Two coupled potential curves

(a) A particle on the line with two internal states has H = −d²/dx² + [[V₁, C], [C, V₂]] (ħ²/2m = 1), with V₁ = 4x², V₂ = 9x² and C = 2x. Enclose its lowest energy E₀.
(b) As in (a), with V₂ = 9x² + 1.
(c) As in (a), with V₂ = 9x² + 4.

Bounds are rounded outwards (lower ones down, upper ones up). Gaps and percentages come from the rounded numbers as printed.

(a) Each channel obeys −d²/dx² ≥ W′ − W² with a W of its own. So with Uᵢ = Vᵢ + Wᵢ′ − Wᵢ², H ≥ E if U₁ > E and (U₁ − E)(U₂ − E) ≥ C² everywhere.

Take W₁ = W₂ = 5x/3, and E = 5/4. Then
  U₁ − E = 11x²/9 + 5/12
  U₂ − E = 56x²/9 + 5/12
  (U₁ − E)(U₂ − E) − C² = 616x⁴/81 − 97x²/108 + 25/144 = (616/81)(x² − 291/4928)² + 5799/39424
so E₀ ≥ 5/4 = 1.25.

Take W₁ = 2x and W₂ = 3x/2, and E = 4/3. Then
  U₁ − E = 2/3
  U₂ − E = 27x²/4 + 1/6
  (U₁ − E)(U₂ − E) − C² = x²/2 + 1/9
so E₀ ≥ 4/3 > 1.33.

Upper bound. Put exp(−a(x − bᵢ)²/2) in channel i, with overlap exp(−a(b₁ − b₂)²/4). For a = 2, b₁ = 0 and b₂ = 1, the channels' energies are 1 + 1 = 2 and 1 + 9/4 + 9 = 49/4, and their coupling is e^(−1/2). So E₀ ≤ 57/8 − √((41/8)² + 1/e) < 1.97.

So 1.33 ≤ E₀ ≤ 1.97, a gap of 32% of the height above the lower adiabatic curve's minimum (2.02). Numerically (uncertified) E₀ ≈ 1.862. On the same scale the lower bounds 1.25 and 1.33 miss it by 30% and 26%, and the upper by 5.3%.

(b) Take W₁ = W₂ = 5x/3, and E = 3/2. Then
  U₁ − E = 11x²/9 + 1/6
  U₂ − E = 56x²/9 + 7/6
  (U₁ − E)(U₂ − E) − C² = 616x⁴/81 − 83x²/54 + 7/36 = (616/81)(x² − 249/2464)² + 1151/9856
so E₀ ≥ 3/2 = 1.5.

For a = 2, b₁ = 0 and b₂ = 1, the channels' energies are 1 + 1 = 2 and 1 + 9/4 + 10 = 53/4, and their coupling is e^(−1/2). So E₀ ≤ 61/8 − √((45/8)² + 1/e) < 1.97.

So 1.50 ≤ E₀ ≤ 1.97, a gap of 25% of the height above the lower adiabatic curve's minimum (1.88). Numerically (uncertified) E₀ ≈ 1.879. On the same scale the lower bound misses it by 20%, and the upper by 4.8%.

(c) Take W₁ = W₂ = 11x/6, and E = 53/30. Then
  U₁ − E = 23x²/36 + 1/15
  U₂ − E = 203x²/36 + 61/15
  (U₁ − E)(U₂ − E) − C² = 4669x⁴/1296 − 277x²/270 + 61/225 = (4669/1296)(x² − 3324/23345)² + 4624/23345
so E₀ ≥ 53/30 > 1.766.

Take W₁ = 11x/6 and W₂ = 2x, and E = 71/40. Then
  U₁ − E = 23x²/36 + 7/120
  U₂ − E = 5x² + 169/40
  (U₁ − E)(U₂ − E) − C² = 115x⁴/36 − 1453x²/1440 + 1183/4800 = (115/36)(x² − 1/4)² + 847x²/1440 + 337/7200
so E₀ ≥ 71/40 = 1.775.

For a = 2, b₁ = 0 and b₂ = 1, the channels' energies are 1 + 1 = 2 and 1 + 9/4 + 13 = 65/4, and their coupling is e^(−1/2). So E₀ ≤ 73/8 − √((57/8)² + 1/e) < 1.975.

So 1.775 ≤ E₀ ≤ 1.975, a gap of 10% of the height above the lower adiabatic curve's minimum (1.91). Numerically (uncertified) E₀ ≈ 1.9112. On the same scale the lower bounds 1.766 and 1.775 miss it by 7.6% and 7.1%, and the upper by 3.3%.